Rabi model with a Kerr term: which of two sectors lies lower

A doublet (σz = ±1, σ₊ = σ₋† = |↑⟩⟨↓|) couples to an untruncated oscillator a. In units of a's quantum,
H = a†a + 0.25σz + 0.25a†²a² + 0.4(a + a†)(σ₊ + σ₋).
E₁ is the lowest energy among the states that H connects to |0,↓⟩ (no quanta), and E₂ the same for |0,↑⟩. Enclose E₂ − E₁.

Bounds, which may include a small safety margin, are rounded outwards (lower ones down, upper ones up), and pivots are rounded down. Gaps come from the printed numbers.

First sector. aσ₊ annihilates |0,↓⟩, and a†σ₊ and a†σ₋ alternately generate |0,↓⟩, |1,↑⟩, |2,↓⟩, |3,↑⟩, |4,↓⟩, …. In this chain d(n) = ⟨n|H|n⟩ and β(n) = ⟨n−1|H|n⟩², counting sites from 0.
|2j,↓⟩: d(2j) = 2j − 0.25 + 0.25(2j)(2j−1) = j² + 1.5j − 0.25, β(2j) = 0.16(2j).
|2j+1,↑⟩: d(2j+1) = (2j+1) + 0.25 + 0.25(2j+1)(2j) = j² + 2.5j + 1.25, β(2j+1) = 0.16(2j+1).
Thus d = −0.25, 1.25, 2.25, 4.75, 6.75, 10.25, 13.25, 17.75, … and β = 0, 0.16, 0.32, 0.48, 0.64, 0.8, 0.96, 1.12, ….

Second sector. aσ₋ annihilates |0,↑⟩, and a†σ₋ and a†σ₊ alternately generate |0,↑⟩, |1,↓⟩, |2,↑⟩, |3,↓⟩, |4,↑⟩, ….
|2j,↑⟩: d(2j) = 2j + 0.25 + 0.25(2j)(2j−1) = j² + 1.5j + 0.25, β(2j) = 0.16(2j).
|2j+1,↓⟩: d(2j+1) = (2j+1) − 0.25 + 0.25(2j+1)(2j) = j² + 2.5j + 0.75, β(2j+1) = 0.16(2j+1).
Thus d = 0.25, 0.75, 2.75, 4.25, 7.25, 9.75, 13.75, 17.25, … and β = 0, 0.16, 0.32, 0.48, 0.64, 0.8, 0.96, 1.12, ….

In the first sector, ψ = (20, −5, 1) has Σψ² = 426 and Σdψ² = −100 + 31.25 + 2.25 = −66.5, and the links subtract 2(100√0.16 + 5√0.32) ≥ 85.65, so ⟨H⟩ ≤ (−66.5 − 85.65)/426 ≤ −0.357. For any weight q > 0, a link can lower the energy by at most qψ(n)² + (β/q)ψ(n−1)², by a completed square. So H ≥ diag R, with R(n) = d(n) − q(n) − β(n+1)/q(n+1) and q(0) = 0. In the second sector, q(2j) = 1.25(2j) and q(2j+1) = 1.25(2j+1) give
R(2j) = j² + 1.5j + 0.25 − 1.25(2j) − 0.128 = j² − j + 0.122,
R(2j+1) = j² + 2.5j + 0.75 − 1.25(2j+1) − 0.128 = j² − 0.628.
Beyond site 3, R(n) ≥ R(4) = 2.122 ≥ x = −0.005, so there the pivots of H − x, eliminated inwards by p(n) = d(n) − x − β(n+1)/p(n+1), are at least q(n). From q(4) = 5, rounding down:
p(3): 4.255 − 0.64/5 → 4.127
p(2): 2.755 − 0.48/4.127 → 2.638
p(1): 0.755 − 0.32/2.638 → 0.633
p(0): 0.255 − 0.16/0.633 → 0.002
All are positive, so E₂ ≥ −0.005 > −0.357 ≥ E₁.

Conversely, for E₂, ψ = (50, −32, 7, −1) has Σψ² = 3574 and Σdψ² = 625 + 768 + 134.75 + 4.25 = 1532, and the links subtract 2(1600√0.16 + 224√0.32 + 7√0.48) ≥ 1543.1, so ⟨H⟩ ≤ (1532 − 1543.1)/3574 ≤ −0.003. For E₁, q(2j) = 2j and q(2j+1) = 2j+1 give
R(2j) = j² + 1.5j − 0.25 − 2j − 0.16 = j² − 0.5j − 0.41,
R(2j+1) = j² + 2.5j + 1.25 − (2j+1) − 0.16 = j² + 0.5j + 0.09.
Beyond site 3, R(n) ≥ R(4) = 2.59 ≥ x = −0.36, and from q(4) = 4:
p(3): 5.11 − 0.64/4 → 4.95
p(2): 2.61 − 0.48/4.95 → 2.513
p(1): 1.61 − 0.32/2.513 → 1.482
p(0): 0.11 − 0.16/1.482 → 0.002
Hence 0.352 ≤ E₂ − E₁ ≤ −0.003 + 0.36 = 0.357.

With more digits, and the two gaps' sum relative to the splitting of about 0.355:
last site kept | E₁ | E₂ | both gaps/splitting | decided | time
1 | [−0.361, −0.349] | [−0.006, 0.029] | 0.13 | yes | 6 ms
2 | [−0.35829, −0.35774] | [−0.0034, −0.0017] | 0.0063 | yes | 5 ms
3 | [−0.358063, −0.358051] | [−0.003220, −0.003173] | 1.7e-4 | yes | 5 ms
4 | [−0.35805790, −0.35805775] | [−0.00320558, −0.00320500] | 2.1e-6 | yes | 7 ms
So 0.35485217 ≤ E₂ − E₁ ≤ 0.35485290 from the last row, against 0.5 without the coupling. The last row's upper states have ⟨a†a⟩ ≈ 0.0748 and ⟨σz⟩ ≈ −0.864, against ⟨a†a⟩ ≈ 0.309 and ⟨σz⟩ ≈ 0.435 (uncertified).

With the couplings scaled by λ:
λ | E₂ − E₁
0.25 | [0.487, 0.488]
0.5 | [0.453, 0.454]
0.75 | [0.406, 0.407]
1 | [0.354, 0.355]
1.25 | [0.302, 0.303]
1.5 | [0.253, 0.254]
2 | [0.167, 0.168]